Stark shift of 3-acetylfuran at 40 kV/cm

Treat 3-acetylfuran (SMILES CC(=O)c1ccoc1), with the dihedral O–C–C–C(also bonded to H and O) near 0°, as a rigid rotor with principal axes a, b and c, ignoring nuclear spin and any torsion or inversion (whose tunnelling can average away a component of a real dipole). Its calculated dipole (B3LYP/def2-SVPD) is 1.55 D along the a axis and 2.89 D along the b axis. With no angular momentum about the field, a state is a function of the field's direction n = (x, y, z) in the frame (a, b, c). In GHz, with its rounded rotational constants, a coupling of 0.5034 per D·kV/cm and L = −i n×∇ on the unit sphere,

H = 4.91 L_x² + 1.53 L_y² + 1.17 L_z² − 31.2x − 58.2y.

Bound its lowest eigenvalue E, and how well 40 kV/cm orients the dipole. All claims are about this model, not about experiment.

Bounds, including derived ones and any figure marked "at least", are rounded outwards (lower ones down, upper ones up), and the field term's minimum is rounded down. Gaps and percentages come from the printed bounds.

The field term alone gives E ≥ −66.0355. To use the kinetic energy, take Barta's bound E ≥ min Hψ/ψ with ψ = exp(k·n). The linear part of this local energy is (2.7k_x − 31.2)x + (6.08k_y − 58.2)y, when k_z = 0, and the rest is −4.91(n×k)_x² − 1.53(n×k)_y² − 1.17(n×k)_z². Cancelling the linear part, with k ≈ (11.6, 9.57, 0), proves E ≥ −655, worse than before. The better choice k = (1.5, 2.3, 0) has

Hψ/ψ ≈ −27.15x − 44.216y − 6.189x² + 8.073xy − 2.633y² − 29.416z².

Add 29.42(x² + y² + z² − 1), which is zero, and complete the squares:

23.23(x + 0.1738y − 0.5844)² + 26.09(y − 0.7571)² + 0.0036z² − 52.304.

Done in exact fractions, this gives E ≥ −52.31.

From above, k = (2, 3, 0) has |⟨n⟩| = coth 2|k| − 1/(2|k|) = 0.861326, with |k| = 3.60555, and energy (0.861326/3.60555)(1.35·2² + 3.04·3² − 31.2·2 − 58.2·3). Hence E ≤ −48.79.

For a convergent ladder, keep the spherical harmonics up to J, and within the rest replace the field term by its minimum, about −66.0355. That lowers H and leaves only shell J + 1 coupled; higher shells lie above 1.17(J + 2)(J + 3) − 66.0355. At J = 0 the coupled levels solve E = −31.2²/[3(−63.34 − E)] − 58.2²/[3(−59.96 − E)], the rest of shell 1 lies at −59.60, and the bound is the least of all these.

J | lower | Ritz (upper) | gap/|E| | time
0 | −80 | 0 | 162% | 4 ms
1 | −73 | −35 | 77% | 4 ms
2 | −64 | −45 | 39% | 5 ms
3 | −55.6 | −48.4 | 15% | 5 ms
4 | −49.81 | −49.12 | 1.4% | 6 ms
5 | −49.280 | −49.234 | 0.093% | 8 ms
6 | −49.2519 | −49.2490 | 0.0059% | 10 ms
7 | −49.25042 | −49.25026 | 0.00032% | 10 ms
8 | −49.250352 | −49.250345 | 1.4×10⁻⁵% | 20 ms
9 | −49.250350 | −49.250348 | 4.1×10⁻⁶% | 20 ms

So the exponentials miss E by 6.2% from below and 0.93% from above, and the ladder passes them at J = 4 and J = 4. Second-order perturbation theory, −(31.2²/2.7 + 58.2²/6.08)/3 = −306, is too low by at least 250. Harmonic libration about the field, with quanta 12.43 and 23.43, gives half their sum less 66.0355, or −48.11, too high by at least 1.1. Taken alone, the dipole along a gives [−22.718, −22.717] and the dipole along b gives [−41.544, −41.543]; their sum is too low by at least 15.

E is concave in the field, and its slope against the relative field is −√(31.2² + 58.2²)⟨cos⟩, for the angle between dipole and field. At 39.6 and 40.4 kV/cm it is at least −48.68023 and −49.82094, against at most −49.25034 midway. So (−48.68023 + 49.25034)/0.01 ≤ √(31.2² + 58.2²)⟨cos⟩ ≤ (−49.25034 + 49.82094)/0.01, and for 3-acetylfuran ⟨cos⟩ lies in [0.86333, 0.86409]. The last Ritz state has ⟨n⟩ = (0.461, 0.733, 0), uncertified, for a dipole along (0.472, 0.881, 0). The next eigenvalue of this H, 2.7 above E without a field, lies in [−36.79635, −36.79634] by the last row's matrices, which is 12.4539 to 12.4541 above it.

Gaps and ratios use the printed bounds unless stated. Intermediate decimals and uncertified values are each rounded from full precision. The comparisons with E use the table's best bounds, which are tighter than the worked exponentials'.